Sums of squares for a spin-½ chain with XXZ, ZX and Z terms

Each site n ∈ ℤ has a spin ½, with Pauli matrices Xₙ, Yₙ, Zₙ, and

H = Σₙ [−XₙXₙ₊₁Zₙ₊₂ − 1.5 ZₙXₙ₊₁ + Zₙ].

Bound the ground-state energy per site, e, by writing H as a constant plus squares.

Bounds are rounded outwards (lower ones down, upper ones up), but values after ≈ are rounded to the nearest. Gaps come from the printed numbers.

Term by term, e ≥ −3.5. Anticommuting terms do better: (−X₁X₂Z₃ − 1.5Z₁X₂ + Z₂)² = 4.25, so e ≥ −√4.25 ≥ −2.062.

A square A†A has a nonnegative mean, and a Pauli string's lies in [−1, 1]. Write ≃ for equality once summed over translates.
A = X₂ − 4iY₂ − Z₂ − 6Z₁X₂ + 6X₂X₃Z₄ has A†A = 90 − 12Z₁ + 8X₂ + 8Z₂ − 48Z₁Z₂ + 12X₃Z₄ + 48Z₂X₃Z₄ − 72Z₁X₃Z₄ ≃ 90 + 8X₁ − 4Z₁ + 12X₁Z₂ − 48Z₁Z₂ + 48Z₁X₂Z₃ − 72Z₁X₃Z₄.
B = 12 + X₂ + 2Z₂ + 4Z₃ − 2Z₁X₂ − 7Z₂X₃ − 6X₂X₃Z₄ has B†B = 254 − 4Z₁ + 24X₂ + 48Z₂ − 28X₃ + 96Z₃ − 48Z₁X₂ + 8X₂Z₃ − 168Z₂X₃ + 16Z₂Z₃ − 12X₃Z₄ − 16Z₁X₂Z₃ − 144X₂X₃Z₄ + 24Z₁X₃Z₄ ≃ 254 − 4X₁ + 140Z₁ − 4X₁Z₂ − 216Z₁X₂ + 16Z₁Z₂ − 144X₁X₂Z₃ − 16Z₁X₂Z₃ + 24Z₁X₃Z₄.
The summand of H is then ≃ (1/432) A†A + (1/144) B†B − 71/36 + (1/108) X₁ + (1/27) Z₁, so e ≥ −71/36 − 1/108 − 1/27 = −109/54 ≈ −2.0185.

Matrix-product states of bond dimension χ give e ≤ −1.630 (χ = 2), −1.667 (χ = 4), −1.673 (χ = 8) and −1.674 (χ = 16 to 32). From its unrounded means, the best has ⟨A†A⟩ = 49 and ⟨B†B⟩ = 29.33. With their weights these contribute 0.113 + 0.204 = 0.317 to its excess of about 0.345 over −109/54, and the leftover strings the rest. The best product state found has −1.432, which puts the correlation energy at about 0.242. Gaps to −1.674 below are fractions of that.

A semidefinite program finds the best squares built from all strings, of limited length, in a window of sites, with leftover terms of H bounded by their size:

most factors | most sites spanned | window | strings | e ≥ | gap | time
1 | 1 | 4 | 13 | −2.751 | 445% | 0.02 s
1 | 1 | 12 | 37 | −2.747 | 443% | 0.02 s
2 | 2 | 4 | 40 | −1.857 | 76% | 0.02 s
2 | 2 | 10 | 112 | −1.812 | 57% | 0.3 s
2 | 3 | 6 | 100 | −1.739 | 27% | 0.2 s
3 | 3 | 4 | 112 | −1.793 | 49% | 0.2 s
3 | 3 | 6 | 208 | −1.712 | 16% | 2 s
2 | 3 | 10 | 184 | −1.729 | 23% | 2 s

So −1.712 ≤ e ≤ −1.674. The lower bound comes from the row (3, 3, 6), by a separate certificate that is not printed. The row (2, 3, 6) falls from −1.739 to −1.755 when the squares may not use Yₙ anywhere, −1.752 without Zₙ, −1.748 without XₙZₙ₊₁, −1.748 without Xₙ, −1.747 without XₙYₙ₊₁, −1.746 without XₙXₙ₊₁, −1.745 without YₙZₙ₊₁ and −1.742 without ZₙXₙ₊₁. Other strings, which it uses no more than these, were not tested.

uncertified mean | best row's optimum | trial state
XₙXₙ₊₁Zₙ₊₂ | 0.399 | 0.372
ZₙXₙ₊₁ | 0.593 | 0.568
Zₙ | −0.423 | −0.451
Xₙ | −0.284 | −0.271
XₙZₙ₊₁ | −0.035 | −0.002
ZₙZₙ₊₁ | 0.078 | 0.132
ZₙXₙ₊₁Zₙ₊₂ | −0.323 | −0.326
ZₙXₙ₊₂Zₙ₊₃ | 0.338 | 0.261